Ranking 4 shapes of H₆⁵⁺

Shape I: Sites 1–6 are fixed at (0,0,0), (0,1,0), (0,1,1), (0,2,0), (1,1,1) and (2,1,1), in units of 1.8.
Shape II: Sites 1–6 are fixed at (0,0,0), (0,1,1), (1,0,0), (1,0,1), (1,1,1) and (2,1,1), in units of 1.8.
Shape III: Sites 1–6 are fixed at (0,0,1), (0,1,1), (1,1,0), (1,1,1), (1,2,0) and (2,1,1), in units of 1.8.
Shape IV: Sites 1–6 are fixed at (0,0,1), (0,1,1), (1,1,1), (2,1,1), (3,1,0) and (3,1,1), in units of 1.8.
Each site holds a proton. An electron in ℝ³ has H = −½Δ − Σ Zᵢ/rᵢ in atomic units, Zᵢ being the 6 charges and rᵢ its distances to them. How do I, II, III and IV rank by the ground energy E, and by E + U with the nuclear repulsion U?

Bounds are rounded outwards (lower ones down, upper ones up). Differences and the percentage come from the printed bounds.

First, each one's point group, its repulsion, and the upper bound from an atomic orbital exp(−Zᵢrᵢ) on the best site:
I (Cs): U = 5/1.8 + 3/√6.48 + 2/√9.72 + 2/3.6 + 1/√16.2 + 2/√19.44 is in [5.8554, 5.8555]. Site 2 feels the potential 3/1.8 + 1/2.55 + 1/4.02 ≈ 2.31, and gives E ≤ −2.67.
II (C₁): U = 5/1.8 + 5/√6.48 + 3/√9.72 + 1/3.6 + 1/√19.44 is in [6.2087, 6.2088]. Site 5 feels the potential 3/1.8 + 1/2.55 + 1/3.12 ≈ 2.38, and gives E ≤ −2.74.
III (C₁): U = 5/1.8 + 4/√6.48 + 3/√9.72 + 1/3.6 + 1/√16.2 + 1/√19.44 is in [6.0644, 6.0645]. Site 4 feels the potential 3/1.8 + 2/2.55 ≈ 2.45, and gives E ≤ −2.80.
IV (C₂): U = 5/1.8 + 2/√6.48 + 2/3.6 + 2/√16.2 + 1/5.4 + 2/√32.4 + 1/√35.64 is in [5.3199, 5.3200]. Site 3 feels the potential 2/1.8 + 1/2.55 + 1/3.6 + 1/4.02 ≈ 2.03, and gives E ≤ −2.43.

By Lieb's monotonicity theorem, E can't fall if none of the 15 distances shrinks.
E(II) ≤ E(I): sending II's sites 1–6 to I's 6, 1, 5, 3, 2, 4 stretches R₁₂ from 2.55 to 4.41, R₁₄ from 2.55 to 3.6 and R₁₅ from 3.12 to 4.02.

Write E = −k²/2. Relative to −½Δ + k²/2, each k/rᵢ has the eigenvalue 1/n on the nth shell of Sturmians (hydrogen orbitals with exponent k) about its site. Raising these to 1/(N+1) past shell N can only strengthen the attraction, and dropping them only weaken it, so finite matrices enclose E (Birman–Schwinger). The table has these enclosures, and how many of the 6 pairs they order.
N | I | II | III | IV | by E | by E+U | time
2 | [−3.80, −1.84] | [−3.81, −1.94] | [−3.81, −1.90] | [−3.76, −1.59] | 0 | 0 | 0.1 s
4 | [−3.04, −2.69] | [−3.12, −2.88] | [−3.10, −2.82] | [−2.80, −2.24] | 2 | 1 | 0.1 s
6 | [−2.970, −2.906] | [−3.080, −3.043] | [−3.053, −3.014] | [−2.67, −2.53] | 5 | 6 | 0.4 s
8 | [−2.960, −2.938] | [−3.073, −3.057] | [−3.045, −3.028] | [−2.640, −2.599] | 6 | 6 | 2.2 s

With the best bounds above, the differences in E are III − II in [0.012, 0.045], I − III in [0.068, 0.107] and IV − I in [0.298, 0.361]. So II < III < I < IV. The widest enclosure is 9.8% of the least difference between II and IV, 0.417. The single orbitals wrongly put III below II. The differences in E + U are I − IV in [0.174, 0.238], III − I in [0.101, 0.142] and II − III in [0.099, 0.133]. So IV < I < III < II.